Anisotropic Rabi model: second level of a sector

A doublet (σz = ±1, σ₊ = σ₋† = |↑⟩⟨↓|) couples to an untruncated oscillator a. In units of a's quantum,
H = a†a + 1.5σz + 0.4(aσ₊ + a†σ₋) + 0.6(a†σ₊ + aσ₋).
Enclose the second-lowest eigenvalue E among the states that H connects to |0,↑⟩ (no quanta).

Bounds are rounded outwards (lower ones down, upper ones up). Gaps come from the printed numbers.

aσ₋ annihilates |0,↑⟩, and a†σ₋ and a†σ₊ alternately generate |0,↑⟩, |1,↓⟩, |2,↑⟩, |3,↓⟩, |4,↑⟩, …. In this chain d(n) = ⟨n|H|n⟩ and β(n) = ⟨n−1|H|n⟩², counting sites from 0.
|2j,↑⟩: d(2j) = 2j + 1.5, β(2j) = 0.36(2j).
|2j+1,↓⟩: d(2j+1) = (2j+1) − 1.5 = 2j − 0.5, β(2j+1) = 0.16(2j+1).
Thus d = 1.5, −0.5, 3.5, 1.5, 5.5, 3.5, 7.5, 5.5, … and β = 0, 0.16, 0.72, 0.48, 1.44, 0.8, 2.16, 1.12, ….

For any weight q > 0, a link can lower the energy by at most qψ(n)² + (β/q)ψ(n−1)², by a completed square. So H ≥ diag R, with R(n) = d(n) − q(n) − β(n+1)/q(n+1) and q(0) = 0. For the tail, q(2j) = 0.9(2j) and q(2j+1) = 0.4(2j+1) give
R(2j) = 2j + 1.5 − 0.9(2j) − 0.4 = 0.2j + 1.1,
R(2j+1) = 2j − 0.5 − 0.4(2j+1) − 0.4 = 1.2j − 1.3.
Beyond site 6, R(n) ≥ R(8) = 1.9 ≥ x = 0.987, so there the pivots of H − x, eliminated inwards by p(n) = d(n) − x − β(n+1)/p(n+1), are at least q(n). From q(7) = 2.8, rounding down:
p(6): 6.513 − 1.12/2.8 → 6.113
p(5): 2.513 − 2.16/6.113 → 2.159
p(4): 4.513 − 0.8/2.159 → 4.142
p(3): 0.513 − 1.44/4.142 → 0.165
p(2): 2.513 − 0.48/0.165 → −0.397
p(1): −1.487 + 0.72/0.397 → 0.326
p(0): 0.513 − 0.16/0.326 → 0.022
With one negative pivot, Sylvester's law of inertia allows at most one level below x, so E ≥ 0.987.

Cutting the chain after site 6 can only raise each level (Ritz). At x = 0.989, rounding up:
p(6): 6.511 → 6.511
p(5): 2.511 − 2.16/6.511 → 2.18
p(4): 4.511 − 0.8/2.18 → 4.145
p(3): 0.511 − 1.44/4.145 → 0.164
p(2): 2.511 − 0.48/0.164 → −0.415
p(1): −1.489 + 0.72/0.415 → 0.246
p(0): 0.511 − 0.16/0.246 → −0.139
Two are negative, so E < 0.989.

Likewise, with more digits and enough sites to converge, for levels 1 to 3:
level | uncoupled | lower | upper
1 | −0.5 | −0.7506 | −0.7505
2 | 1.5 | 0.9876 | 0.9877
3 | 1.5 | 1.5690 | 1.5691
Levels 2 and 3 stay at least 0.581 apart.

Levels 1 to 3 have the mean spacing D ≈ 1.16. Each row is a separate certificate, whose pivots keep more digits than the worked ones.
last site kept | lower (pivots) | upper (chain cut there) | gap/D | time
1 | −0.10 (tail) | 1.58 | 1.4 | 4 ms
2 | −0.10 (tail) | 1.57 | 1.4 | 2 ms
4 | 0.985 | 1.013 | 0.024 | 2 ms
5 | 0.9869 | 0.9913 | 0.0038 | 3 ms
7 | 0.987619 | 0.987637 | 1.6e-5 | 3 ms
9 | 0.987622100 | 0.987622128 | 2.4e-8 | 4 ms
(tail): set by the least R further out.

The uncertified eigenvector's largest weights are 85.0% on |3,↓⟩, 7.1% on |4,↑⟩ and 4.8% on |2,↑⟩, with ⟨a†a⟩ ≈ 3.01 and ⟨σz⟩ ≈ −0.747.